Free energy of the spin-½ XXZ model on the maple-leaf lattice at T = 5

The infinite maple-leaf lattice has sites A to F in each cell (x,y). The bonds are A–B, A–C, A–D, A–E(0,−1), A–F(0,−1), B–C, B–D(−1,0), B–E(−1,0), B–F(0,−1), C–D, C–E(−1,0), C–F, D–E, D–F, E–F and their translates, where a bare letter means cell 0. Each site has Pauli matrices X, Y, Z, and H is the sum of XᵢXⱼ + YᵢYⱼ − 2 ZᵢZⱼ over bonds. Bound f = −T ln tr e^(−H/T) per site.

Bounds are rounded outwards (lower ones down, upper ones up). Gaps and their scale Δ come from the printed numbers, and Δ is rounded up.

Cover the lattice with copies of a tile of N sites. The product of their Gibbs states gives Nf ≤ −T ln tr e^(−H_tile/T) + ⟨cut bonds⟩ (Gibbs–Bogoliubov). For a lower bound, put bonds related by H's symmetries in one class, and divide each coupling in the tile by the share of its class that the tiles keep. H is then the mean of that tiling's symmetric images, and as f is concave in H, Nf is at least the scaled tile's free energy.

The tile 1 = E(−1,0), 2 = A, 3 = B, 4 = C, 5 = D, 6 = F has the trace 2e^(18/5) + 2e^(2.27) + 2e^(2.17) + 2e^(1.65) + 2e^(1.44) + … ≈ 190.53, and the cut bonds average zero, so f ≤ −4.3748. Scaling 1–3, 2–3, 2–4, 3–4, 4–5, 5–6 by 3/2 and 1–4, 2–5, 4–6 by 2 makes the trace 2e^(6) + 2e^(3.74) + 2e^(3.49) + 2e^(2.89) + 2e^(2.39) + … ≈ 1113.8, so f ≥ −5.8463.

These are the bounds from the most compact tiles found, with times that leave out that search.
N | bonds kept | f ≥ | f ≤ | time
6 | 9 of 15 | −5.8463 | −4.3748 | 0.02 s
12 | 21 of 30 | −5.6480 | −4.5538 | 2 s

Now order the sites by y, then x, then letter. Give each a shield, a few earlier sites, and let h be its bonds to earlier sites. By strong subadditivity, f is at least the mean over sites of ⟨h⟩ − T[S(site and shield) − S(shield)]. Each term alone is at least −T ln λmax(R), where R is e^(−h/T) traced over the site.
A has the earlier neighbours F(0,−1), E(0,−1), and R has eigenvalues 2.000, 2.256, 2.773 (×2). Its shield then grows by E(−1,0), D(−1,0), F(1,−1).
B has the earlier neighbours A, E(−1,0), D(−1,0), F(0,−1), and R has eigenvalues 2.000 (×2), 2.256 (×3), 2.773 (×6), 2.806, 3.372 (×2), 5.336 (×2). Its shield then grows by F(1,−1).
C has the earlier neighbours B, A, E(−1,0), and R has eigenvalues 2.216 (×4), 2.621 (×2), 3.760 (×2). Its shield then grows by F(1,−1), E(1,−1).
D has the earlier neighbours C, A, and R has eigenvalues 2.000, 2.256, 2.773 (×2). Its shield then grows by F(1,−1), E(1,−1), F(2,−1).
E has the earlier neighbour D, and R = 2.216. Its shield then grows by F(1,−1), C, E(1,−1), F(2,−1).
F has the earlier neighbours E, D, C, and R has eigenvalues 2.216 (×4), 2.621 (×2), 3.760 (×2). Its shield then grows by F(−1,0), E(−1,0).
So −(5/6) ln(2.773 × 5.336 × 3.760 × 2.773 × 2.216 × 3.760) gives f ≥ −5.97. The Markov entropy decomposition instead minimizes that mean over density matrices that agree wherever their images under H's symmetries overlap, with shields grown to k sites. Its gap to the best tiling's f ≤ −4.5538 is given relative to Δ = 1.78, the most that the best lower bound lets f lie below −T ln 2.
k | unknown averages | f ≥ | gap/Δ | time
1 | 80 | −5.4510 | 50% | 0.6 s
2 | 80 | −5.4388 | 50% | 0.5 s
3 | 119 | −5.3334 | 44% | 0.6 s
4 | 320 | −5.2888 | 41% | 1 s
5 | 1377 | −5.2426 | 39% | 8 s

These are some uncertified averages in the density matrices that attain those bounds.
average | k = 1 | k = 2 | k = 5
⟨XX⟩ on A, B | −0.035 | −0.030 | −0.027
⟨ZZ⟩ on A, B | 0.734 | 0.740 | 0.776
⟨XX⟩ on A, D | −0.045 | −0.038 | −0.039
⟨ZZ⟩ on A, D | 0.722 | 0.728 | 0.745
⟨XX⟩ on A, F(0,−1) | −0.034 | −0.033 | −0.024
⟨ZZ⟩ on A, F(0,−1) | 0.733 | 0.730 | 0.774
⟨ZZ⟩ on A, E(−1,0) | 0.910 | 0.936 | 0.715
⟨ZZ⟩ on A, D(−1,0) | 0.773 | 0.763 | 0.709
⟨ZZ⟩ on E(−1,0), F(0,−1) | 0.771 | 0.720 | 0.691

With translations as the only lattice symmetry, k = 3 gives −5.3724. For comparison, the high-temperature series −T ln 2 − (15/2)T⁻¹ − 3T⁻² + (27/4)T⁻³ is no bound. It is set beside the bounds on f here.
T | k = 3 ≥ | tiles ≤ | series
20 | −14.266 | −14.128 | −14.245
10 | −7.778 | −7.468 | −7.705
5 | −5.334 | −4.553 | −5.032
5/2 | −5.006 | −3.709 | −4.781
5/4 | −5.001 | −3.573 | −5.330